Is there a gap in a qutrit chain with the moves 01 ↔ 12, 02 ↔ 20 and 10 ↔ 11?

Each site of an infinite chain has the states |0⟩, |1⟩, |2⟩, and H = Σhᵢ, where hᵢ acts on 2 consecutive sites as P₁ + P₂ + P₃ + P₄, with orthogonal projectors on
P₁: 2|01⟩ − |12⟩
P₂: |02⟩ − 2|20⟩
P₃: 3|10⟩ − |11⟩
P₄: |22⟩
Bound Δ, the infimum of the positive spectrum over all finite defects and domain walls between zero-energy states.

All bounds are rounded outwards (lower ones down, upper ones up). The percentage width comes from the printed bounds, as does the percentage after “at least”, which is rounded down.

Up to period 3, the repeating pattern on which no term acts is 0.

Upper bounds. H maps a finite defect in such patterns only to other shapes and positions of it, and any positive level among these is at least Δ (z is the Bloch phase per step, tried at ±1). A search of hundreds of defects for low levels gave this example:
- …000 2 000… only hops, in steps of 1. On it 5H = 5 − 2z − 2z⁻¹. At z = 1 this is 1/5.

On 3 sites, h₁+h₂ splits the strings on which it acts into connected classes:
001 012 122: [[4,−2,0], [−2,5,−2], [0,−2,6]]/5, eigenvalues 2/5, 1, 8/5
002 020 200: [[1,−2,0], [−2,5,−2], [0,−2,4]]/5, eigenvalues 0, 3/5, 7/5
the 10 strings connected to 010: eigenvalues 0, 0.00833, 0.133, 0.605, 0.703, …
021 201 212: [[1,−2,0], [−2,8,−2], [0,−2,1]]/5, eigenvalues 0, 1/5, 9/5
022 202 220: [[6,−2,0], [−2,5,−2], [0,−2,9]]/5, eigenvalues 3/5, 7/5, 2
210 211: [[9,−3], [−3,1]]/10, eigenvalues 0, 1
221: 1
222: 2

Lower bounds. Let εₘ be the least nonzero level of m consecutive terms with open ends. Terms more than 1 apart commute, so their products are ≥ 0, and ‖h‖ ≤ 1. Squaring the block and adding its translates, as Knabe did, then gives Δ ≥ (mεₘ − 1)/(m − 1), which no length below makes positive. More flexibly, a semidefinite program makes Σᵢⱼhᵢhⱼ/(m − |i − j|) − γΣhᵢ/m + Y⊗1 − 1⊗Y ≥ 0 on the block, where Y acts on the excited states of m − 1 terms, within each class of strings that they connect. Over all translates Y cancels and only distant products are missing, so H² ≥ γH and Δ ≥ γ.
m | largest matrix | εₘ ≥ | in the class of | unknowns in Y | γ | seconds
2 | 10 | 0.00833 | 010 | 4 | fails (≈ −0.87) | 0.03
3 | 36 | 0.00581 | 0210 | 66 | fails (≈ −0.11) | 0.06
4 | 116 | 0.00567 | 00210 | 815 | 0.0232 | 0.9
5 | 358 | 0.0103 | 000210 | 8347 | 0.0392 | 125

What mattered at m = 4. Each version of that inequality is limited by a worst block state (uncertified), whose products at distance 0, 1, … add up to about the best γ, in units of its energy. With Y = 0 it has <1, 30, 52, 18% of its energy on successive terms, whereas Y forces equal shares.
version | % of its energy in the leading parts of h | products by distance | γ
Y = 0 | P₁: 53, P₃: 36, P₄: 8, P₂: 3 | 1.000, −1.359, 0.064, 0.0001 | none
no products beyond distance 1 | P₁: 49, P₃: 38, P₂: 9, P₄: 4 | 1.000, −1.139 | none
full | P₁: 51, P₃: 35, P₂: 7, P₄: 7 | 1.0000, −1.0609, 0.0773, 0.0069 | 0.0232

So 0.0392 ≤ Δ ≤ 1/5, a width of 80% of the upper bound. The level ε₅ ≤ 0.0104, with 3, 18, 39, 32, 8% of its energy on successive terms, lies at least 73% below Δ: the ends put it inside the bulk gap.